Temple's bound with a proved gap for a 12-site piece of the triangular lattice in the Hubbard model

The sites, with one orbital each, lie on a triangular grid:

     1   2   3
   4   5   6   7   8
 9  10      11  12

The 21 nearest-neighbour bonds are 1–2–3, 4–5–6–7–8, 9–10, 11–12, 1–4, 1–5, 2–5, 2–6, 3–6, 3–7, 4–9, 4–10, 5–10, 6–11, 7–11, 7–12 and 8–12. The Hamiltonian is H = −t Σ hᵢⱼ + U Σ nᵢ↑nᵢ↓, where hᵢⱼ = Σσ (c†ᵢσ cⱼσ + h.c.) hops along a bond. Here t = 1 and U = 3, so energies are in units of t.

With five electrons and total spin 3/2, this finite lattice model has 5,148 multiplets, with energies E₀ ≤ E₁ ≤ …. We bound E₀ from both sides, using only products of the Hamiltonian with vectors.

Bounds are rounded outwards: lower ones (including Temple's ρ) down, and upper ones (the mean energies) up. Differences and percentages come from the printed numbers.

Temple's inequality says that a state with mean energy m and variance σ² gives E₀ ≥ m − σ²/(ρ − m), provided that m < ρ ≤ E₁. It follows from ⟨(H − E₀)(H − ρ)⟩ ≥ 0. A Ritz value for E₁ is an upper bound, so it can't serve as ρ. But the repulsion is positive, so no level Eⱼ falls as U grows, and at U = 0 all are known. The one-electron levels are −3.829, −2.939, −1.745, −0.651, −0.200, 0.357, 0.737, 1, 1.439, 1.671, 2.032 and 2.128. Listing their occupations from the lowest up, the free quartets begin:

level | occupations | energy
E₀ | 2111 | −12.993
E₁ | 21101 | −12.542
E₂ | 1211 | −12.103
E₃ | 211001 | −11.985
E₄ | 12101 | −11.652
E₅ | 2110001 | −11.605

The free E₁ gives ρ = −12.543, but at U = 3 the best trial state has m = −12.2258964, which is above it. So start from E₃ ≥ −11.986 and raise U in steps, with the start and the steps planned from the numerical low spectrum up to the final U. Eⱼ ≥ x means that at most j levels lie below x, so finding i of them in a window under x leaves at most j − i below the window, there and at all larger U. Residuals verify each value to 10⁻⁴ (0.06 s in all, without the planning).

U | known | eigenvalues found below that | conclusion
0.35 | E₃ ≥ −11.986 | −11.9919 | E₂ ≥ −11.992
1.95 | E₂ ≥ −11.992 | −12.0055 | E₁ ≥ −12.006

So ρ = −12.006 is valid at U = 3, whereas such a chain from E₂ is estimated to end near −12.11. The trial states are Lanczos vectors grown from the free ground quartet, which has Σ⟨nᵢ↑nᵢ↓⟩ = 0.0311 + 0.0448 + 0.0282 + 0.0214 + 0.0475 + 0.0672 + 0.0381 + 0.0060 + 0.0055 + 0.0146 + 0.0123 + 0.0140 = 0.3307, and so m ≈ −12.993 + 3×0.3307. The tridiagonal matrix begins with −12.00, −2.53, −3.85, −5.30, −4.40 on its diagonal and 1.41, 2.26, 3.34, 3.20 beside it. Lehmann's bound is Temple's for the vector of the same Krylov space that makes it highest. Widths are shares of the 0.225 that m gains in all.

Lanczos steps | m ≥ E₀ | σ² | ρ − m | Temple | width | Lehmann | width
0 | −12.001 | 1.99 | −0.005 | no bound | – | no bound | –
1 | −12.206 | 0.106 | 0.200 | −12.74 | 237% | −12.72 | 228%
2 | −12.220 | 0.0191 | 0.214 | −12.310 | 40% | −12.296 | 34%
3 | −12.2238 | 0.00640 | 0.2178 | −12.254 | 13% | −12.245 | 9.4%
4 | −12.2249 | 0.00284 | 0.2189 | −12.238 | 5.8% | −12.2328 | 3.5%
6 | −12.22564 | 0.000740 | 0.21964 | −12.2291 | 1.5% | −12.2273 | 0.74%
8 | −12.22584 | 0.000219 | 0.21984 | −12.22684 | 0.44% | −12.22630 | 0.20%
10 | −12.22588 | 0.000051 | 0.21988 | −12.22612 | 0.11% | −12.22600 | 0.053%
12 | −12.2258964 | 0.0000191 | 0.2198964 | −12.225984 | 0.039% | −12.225929 | 0.014%

Taking E₀ ≈ −12.2258964, after one step the upper bound is off by 0.020 and Temple's by 0.51. The inequality allows the admixed states to sit at ρ, 0.220 above E₀, while their typical excitation energy σ²/(m − E₀) is 0.106/0.020 ≈ 5.3. The numerical E₁ ≈ −11.794 in place of ρ would narrow Temple's last bracket by a factor of 1.96. Temple's last bound is −12.225984, and Lehmann's best gives −12.225929 ≤ E₀ ≤ −12.2258964. This quartet is nondegenerate, with the next at least 0.2198964 higher.